Testing whether energies add for a linear-plus-quadratic potential on the line

A particle on the line has H = −d²/dx² + V with V = 4x² + 4|x| (ħ²/2m = 1). E₀ is its lowest energy among odd states. Writing ψ = xf(|x|) makes f a radial function in 3 dimensions, with ∇²f = f″ + 2f′/x and weight x². Below, x stands for |x|. Let e₁ and e₂ be the corresponding energies with V replaced by V₁ = 4x² and by V₂ = 4x. Prove or refute the claim E₀ ≥ e₁ + e₂.

Bounds are rounded outwards (lower ones down, upper ones up). Percentages and bounds on e₁ + e₂ come from the rounded numbers as printed.

Adding the two Hamiltonians counts the kinetic energy twice, so the claim is not automatic. For real W(x), integrating ‖f′ + Wf‖² by parts gives H = A†A + U, with A = d/dx + W and U = V + div W − W², where div W = W′ + 2W/x (it is enough to treat f that vanish near x = 0). As A†A ≥ 0, H ≥ inf U, and a number lies under U if the difference can be written with no negative term.

For V₁. With W = ax, U = (4 − a²)x² + 3a, and inf U is largest near a = 2.00. For W = 2x,
  div W = 6 and W² = 4x²
  U = 6
so e₁ ≥ 6.

For V₂. With W = a, U = 4x − a² + 2a/x, and inf U is largest near a = 1.26. For W = 4/3,
  div W = 8/(3x) and W² = 16/9
  U = 4x − 16/9 + 8/(3x)
  x(U − 19/4) = 4x² − 235x/36 + 8/3 = 4(x − 235/288)² + 71/20736 ≥ 0
so e₂ ≥ 19/4 = 4.75.

For V. The state f = e^(−a²x²/2) has ⟨xⁿ⁺²⟩/⟨xⁿ⟩ = (n + 3)/(2a²) and ⟨x⟩ = 2/(√π·a), and kinetic energy 3a²/2. So ⟨H⟩ = 3a²/2 + 6/a² + 8/(√π·a), which has a minimum near a = 1.59, and a = 3/2 gives E₀ ≤ 27/8 + 8/3 + 16/(3√π) < 9.06.

So E₀ ≤ 9.06 < 10.75 ≤ e₁ + e₂, and the claim is false. Numerically (uncertified) e₁ ≈ 6.000, e₂ ≈ 5.892 and E₀ ≈ 9.000, so the sum is off by 32% of the height above the bottom of the well.